The least kinetic energy at given moments

(a) A state of a particle on the line has ⟨x²⟩ = 31/11, ⟨x⁴⟩ = 177/11, ⟨x⁶⟩ = 1425/11, ⟨x⁸⟩ = 14595/11 and ⟨x¹⁰⟩ = 180495/11. Bound the least possible value T of ‖∇ψ‖² for such a state, with ‖ψ‖ = 1.
(b) As in (a), with ⟨x²⟩ = 11/3, ⟨x⁴⟩ = 23, ⟨x⁶⟩ = 195, ⟨x⁸⟩ = 2065 and ⟨x¹⁰⟩ = 26145.

Bounds are rounded outwards (lower ones down, upper ones up). Gaps and percentages come from the rounded numbers as printed.

(a) Every real W(x) gives T ≥ ⟨W′ − W²⟩. For W = ΣaᵢWᵢ that is a·b − a·Ma, with bᵢ = ⟨Wᵢ′⟩ and Mᵢⱼ = ⟨WᵢWⱼ⟩, and it is largest at Ma = b/2.

Take W₁ = x:
  b₁ = 1
  M₁₁ = ⟨x²⟩ = 31/11
The best field is W = 11x/62, so T ≥ ((11/62)·1)/2 = 11/124 > 0.0887.

Add W₂ = x³:
  b₂ = ⟨3x²⟩ = 93/11
  M₁₂ = ⟨x⁴⟩ = 177/11
  M₂₂ = ⟨x⁶⟩ = 1425/11
The best field is W = 78x³/2141 − 131x/4282, so T ≥ (−(131/4282)·1 + (78/2141)·(93/11))/2 = 13067/94204 > 0.1387.

Add W₃ = x⁵:
  b₃ = ⟨5x⁴⟩ = 885/11
  M₁₃ = ⟨x⁶⟩ = 1425/11
  M₂₃ = ⟨x⁸⟩ = 14595/11
  M₃₃ = ⟨x¹⁰⟩ = 180495/11
The best field is W = −814x⁵/255571 + 21998x³/255571 − 85681x/511142, so T ≥ (−(85681/511142)·1 + (21998/255571)·(93/11) − (814/255571)·(885/11))/2 > 0.1519.

The given moments are those of ψ = (1 + x²/2)φ with φ = e^(−x²/4), as follows from ⟨xⁿ⁺²⟩/⟨xⁿ⟩ = n + 1 under φ². In those averages
  norm = ⟨x⁴/4 + x² + 1⟩ = 3/4 + 1 + 1 = 11/4
  kinetic = ⟨x⁶/16 − x⁴/4 + x²/4⟩ = 15/16 − 3/4 + 1/4 = 7/16
so T ≤ (7/16)/(11/4) = 7/44 < 0.1591.

So 0.1519 ≤ T ≤ 0.1591, a gap of 4.5% of the upper bound. The successive lower bounds 0.0887, 0.1387 and 0.1519 reach 56%, 87% and 95.5% of it.

(b) Take W₁ = x:
  b₁ = 1
  M₁₁ = ⟨x²⟩ = 11/3
The best field is W = 3x/22, so T ≥ ((3/22)·1)/2 = 3/44 > 0.068.

Add W₂ = x³:
  b₂ = ⟨3x²⟩ = 11
  M₁₂ = ⟨x⁴⟩ = 23
  M₂₂ = ⟨x⁶⟩ = 195
The best field is W = 13x³/279 − 29x/186, so T ≥ (−(29/186)·1 + (13/279)·11)/2 = 199/1116 > 0.178.

Add W₃ = x⁵:
  b₃ = ⟨5x⁴⟩ = 115
  M₁₃ = ⟨x⁶⟩ = 195
  M₂₃ = ⟨x⁸⟩ = 2065
  M₃₃ = ⟨x¹⁰⟩ = 26145
The best field is W = −58x⁵/12587 + 1549x³/12587 − 9831x/25174, so T ≥ (−(9831/25174)·1 + (1549/12587)·11 − (58/12587)·115)/2 = 10907/50348 > 0.216.

The given moments are those of ψ = (1 + x²)φ with φ = e^(−x²/4), as follows from ⟨xⁿ⁺²⟩/⟨xⁿ⟩ = n + 1 under φ². In those averages
  norm = ⟨x⁴ + 2x² + 1⟩ = 3 + 2 + 1 = 6
  kinetic = ⟨x⁶/4 − 3x⁴/2 + 9x²/4⟩ = 15/4 − 9/2 + 9/4 = 3/2
so T ≤ (3/2)/6 = 1/4 = 0.25.

So 0.216 ≤ T ≤ 0.250, a gap of 14% of the upper bound. The successive lower bounds 0.068, 0.178 and 0.216 reach 27%, 71% and 86% of it.